Rotational levels of ¹¹⁴Cd¹⁹F up to J = 80

For the ²Σ⁺ state of ¹¹⁴Cd¹⁹F, with electron spin ignored, let ρ = r/(1.982 Å) > 0 be the scaled bond length and z = 1 − 1/ρ. At rotational quantum number J, in cm⁻¹,

H_J = 0.2635(−d²/dρ² + J(J + 1)/ρ²) + V, V = 266900z² − 384000z³ + 31000z⁴ − 975000z⁵ + 6900000z⁶.

The constant B = 0.2635 belongs to the reduced mass 16.283 u. V was fitted to CCSD(T)/def2-TZVPP energies from 1.79 to 2.41 Å (rms error 2 cm⁻¹ about its unrounded minimum) and made to keep a single well outside that range; the rounded numbers define H_J.

Bound the lowest eigenvalue E(J) for J ≤ 80, and the rotational constant B₀ = 0.2635⟨1/ρ²⟩ of the J = 0 state. All claims are about this model, not about experiment.

Bounds, including the coefficients of linear ones, the range of B₀'s percentage change and any figure marked "at least", are rounded outwards (lower ones down, upper ones up). Gaps and percentages come from the printed numbers.

By Sturm's theorem V ≥ 183200(z − 0.0003)² − 0.06 for all z < 1. The right side is Kratzer's potential, 183200/ρ² − 366290.1/ρ + 183090. Its 1/ρ² term joins the centrifugal one, leaving a Coulomb problem at any J. With g = 183200/0.2635 = 695256.167 and n = ½ + √(g + (J + ½)²),

E(J) ≥ 183200·0.9997²·(1 − g/n²) − 0.06.

At J = 0, n = 834.320375 and E ≥ 219.3; at J = 80, n = 838.197091 and E ≥ 1907.0. The curve 182000z², also under V and with its own g = 690702.087, gives a lower bound β on the next level when n is raised by 1.

Trial functions ρ^p exp(−bρ) have rational moments. For J = 0 take p = 1006.1 and b = 1004, so that (2012.2 − k)⟨zᵏ⁺¹⟩ = (4.2 − 2k)⟨zᵏ⟩ + k⟨zᵏ⁻¹⟩ and ⟨z⟩ = 0.00209, ⟨z²⟩ = 0.000499499, ⟨z³⟩ = 2.13×10⁻⁶, ⟨z⁴⟩ = 7.44×10⁻⁷, ⟨z⁵⟩ = 2.83×10⁻⁹ and ⟨z⁶⟩ = 1.84×10⁻⁹. The kinetic energy is 0.2635·1004²/2011.2 = 132.067 and ⟨V⟩ = 133.316 − 0.817 + 0.023 − 0.003 + 0.013. The sum ε, rounded up below, is an upper bound, and with the variance σ² Temple's lower bound is ε − σ²/(β − ε).

J | Kratzer's bound | p | b | ε | σ² | β | Temple's bound
0 | 219.3 | 1006.1 | 1004 | 264.60 | 112 | 655.2 | 264.31
20 | 329.7 | 1004.5 | 1002 | 374.82 | 112 | 765.2 | 374.53
40 | 649.4 | 1003.7 | 1000 | 694.47 | 111 | 1084 | 694.17
60 | 1176.4 | 999.7 | 994 | 1222.00 | 111 | 1609.4 | 1221.70
80 | 1907.0 | 994.5 | 986 | 1954.88 | 110 | 2337.7 | 1954.58

At J = 80 the gap between the bounds, relative to the rotational energy 1690, is 2.8% with Kratzer's curve (200 ms) and 0.018% with Temple's (90 ms, given β). Mixing in the powers ρ^(p−2) to ρ^(p+2) gives [1954.80615, 1954.80638], or 1.4×10⁻⁵% (5 ms, given β, p and b), and with ρ^(p−4) to ρ^(p+4) the gap is 5.9×10⁻⁸% (7 ms). Those nine functions give 264.529215 ≤ E(0) ≤ 264.529217, 374.749350 ≤ E(20) ≤ 374.749351, 694.390911 ≤ E(40) ≤ 694.390912, 1221.924110 ≤ E(60) ≤ 1221.924111 and 1954.806349 ≤ E(80) ≤ 1954.806350.

H_J is linear in λ = J(J + 1), so E is a minimum of linear functions and concave in λ. It lies above the chord from λ = 0 to 6480, and below the line given by the J = 0 trial function, whose ⟨1/ρ²⟩ is 2008²/(2012.2·2011.2). For all 81 values of J at once,

264.529 + 0.260845λ ≤ E(J) ≤ 264.6 + 0.262532λ.

At J = 40 (λ = 1640) this reads 692.3148 ≤ E ≤ 695.15248. The chord loses 2.1 there, against 45 for Kratzer's curve.

B₀ is the slope at λ = 0, so it lies between the slopes of the chords on either side. The operator is just as well defined for the unphysical λ = ±¼. Thirteen functions give E ≥ 264.463581542 at λ = −¼, E ≤ 264.529216139 at 0 and E ≥ 264.594850702 at ¼, so 0.26253825 ≤ B₀ ≤ 0.26253839. Zero-point motion thus changes the rotational constant of ¹¹⁴Cd¹⁹F by −0.3650% to −0.3649%. Dunham's first-order estimate, with ω = 2√(0.2635·266900) and a₁ = −384000/266900 − 2, is B + 3B²(1 + a₁)/ω = 0.26254225, too high by at least 3.8×10⁻⁶.

Concavity also makes the rigid rotor E(0) + B₀λ an upper bound. Its certified excess, beside the usual centrifugal estimate (0.2635²/266900)λ², is:

J | excess | estimate
20 | [0.045929, 0.045991] | 0.0458893
40 | [0.70103, 0.70127] | 0.69968
60 | [3.49509, 3.49562] | 3.4848
80 | [10.9707, 10.9717] | 10.9235

At J = 80 the estimate is too low by at least 0.047.

Gaps and ratios use the printed bounds unless stated. Intermediate decimals and uncertified values are each rounded from full precision.